14 + 8 unequal charges on the sphere S³ with the Gaussian core exp(−3r²)

22 classical particles lie on the unit sphere in ℝ⁴: 14 of kind A with charge q = 1 and 8 of kind B with charge q = 3. A pair at chord distance r has the energy qq′ times exp(−3r²). Enclose the lowest total energy E₀.

Bounds are rounded outwards (lower ones down, upper ones up). Unless stated otherwise, gaps come from the printed bounds, and shares of the gap are rounded so that they add up.

With t = x·y = 1 − r²/2, two unit charges have f(t) = exp(6t − 6). The zonal polynomials of S³ are P₁ = t, P₂ = (4t² − 1)/3, P₃ = 2t³ − t, P₄ = (16t⁴ − 12t² + 1)/5, … By the addition theorem, Σ_ij z_i z_j P_k(t_ij) ≥ 0 for any weights z.

First take z = q. Then any h = Σ c_k P_k ≤ f with c₁, c₂, … ≥ 0 gives E₀ ≥ [1444c₀ − 86h(1)]/2, as Σq = 38 and Σq² = 86. That is the Delsarte–Yudin problem for M = 722/43 ≈ 16.791 equal particles. If their low multipoles vanished, a particle's partners would have Σ t^j = M⟨t^j⟩ − 1, with the uniform average ⟨t^j⟩, that is −1, 3.1977, −1, 1.0988, −1, … The best h of degree m touches f at the nodes t of their Gauss or Radau rule, with weights w, and proves 43 Σ w f. The table uses the unrounded t and w.
m | t (w) | f(t) | lower bound
1 | −0.063 (15.79) | 0.001695 | 1.15
2 | −1 (2.91), 0.149 (12.88) | 6.144×10⁻⁶, 0.006045 | 3.34
3 | −0.577 (6.77), 0.323 (9.02) | 7.761×10⁻⁵, 0.01720 | 6.69
4 | −1 (0.62), −0.474 (6.92), 0.352 (8.25) | 6.144×10⁻⁶, 0.0001446, 0.02048 | 7.30

A single h touches f at the same t for all pairs, whatever their charges. Instead give pairs of the kinds a and b their own h_ab = c_ab + Σ G_k[a, b] P_k ≤ f. If the matrices G_k are positive semidefinite, each multipole term T_k = ½ Σ_ij q_i q_j G_k[a_i, a_j] P_k(t_ij) is nonnegative, and E is a constant plus Σ_pairs qq′(f − h_ab) + Σ T_k. A certificate of degree 4, checked in interval arithmetic, is
h_AA = 0.034816 + 0.1152 P₁ + 0.14942 P₂ + 0.12777 P₃ + 0.05874 P₄
h_AB = 0.028315 + 0.08226 P₁ + 0.1001 P₂ + 0.07122 P₃ + 0.02507 P₄
h_BB = 0.021336 + 0.05874 P₁ + 0.06706 P₂ + 0.04035 P₃ + 0.0107 P₄
The G_k pass an exact positivity test, with determinants 1.4×10⁻⁷, 9.5×10⁻⁸, 8.3×10⁻⁵, 1.3×10⁻⁸. The constant is qq′c_ab for each pair, less ½q² Σ_k G_k[a, a] for each particle:
E₀ ≥ 91 × 0.034816 + 336 × 0.028315 + 252 × 0.021336 − 7 × 0.45113 − 36 × 0.17685 = 8.534258.

Semidefinite programs give the best certificates. The middle columns are the dual optimum's nearest shell with at least 0.05 partners, as t (partners), and are uncertified.
degree | A around A | A around B | B around B | lower bound | seconds
1 | −0.005 (13) | −0.051 (14) | −0.098 (7) | 1.17 | 0.09
2 | 0.238 (11.13) | 0.166 (10.8) | 0.096 (6.06) | 3.50 | 0.1
4 | 0.556 (5.86) | 0.382 (6.33) | 0.257 (4.52) | 8.537 | 0.2
5 | 0.57 (5.92) | 0.395 (5.18) | 0.267 (5.06) | 8.772 | 0.2
6 | 0.559 (6.66) | 0.406 (4.22) | 0.281 (5.37) | 8.854 | 0.3
10 | 0.561 (6.39) | 0.406 (4.53) | 0.279 (5.2) | 8.856 | 0.5
18 | 0.561 (6.39) | 0.406 (4.52) | 0.279 (5.2) | 8.856 | 0.9

The best of 800 numerical descents has its nearest pairs in these ranges (up to four in a row).
pairs | t (partners) | energy of all such pairs
A around A | 0.66 to 0.53 (4.29), 0.47 to 0.46 (0.29), 0.4 (0.57), 0.3 to 0.25 (0.86) | 2.888
A around B | 0.49 to 0.33 (5.25), 0.01 (0.25), −0.16 (0.5), −0.24 to −0.61 (7) | 4.117
B around B | 0.33 to 0.18 (4.75), −0.51 to −0.6 (1.75), −0.69 (0.5) | 2.087
So 8.856 ≤ E₀ ≤ 9.092. Relative to the upper bound, the gap is 20% with a single h of degree 4, and with matrices 87% at degree 1, 62% at 2, 6.1% at 4, 3.5% at 5, 2.6% at 6, 2.6% at 10 and 2.6% at 18.

From unrounded values, the last gap comes from f − h on AB pairs (32%), f − h on AA pairs (20%), f − h on BB pairs (14%), T₆ (9%) and other terms, each no larger (25% in all). In the degree-18 certificate, the top eigenvectors of G₁, G₂, …, times the charges, weight a B 2.06, 1.87, 1.54, 1, 0.19, −1 times as much as an A, against the charge ratio 3.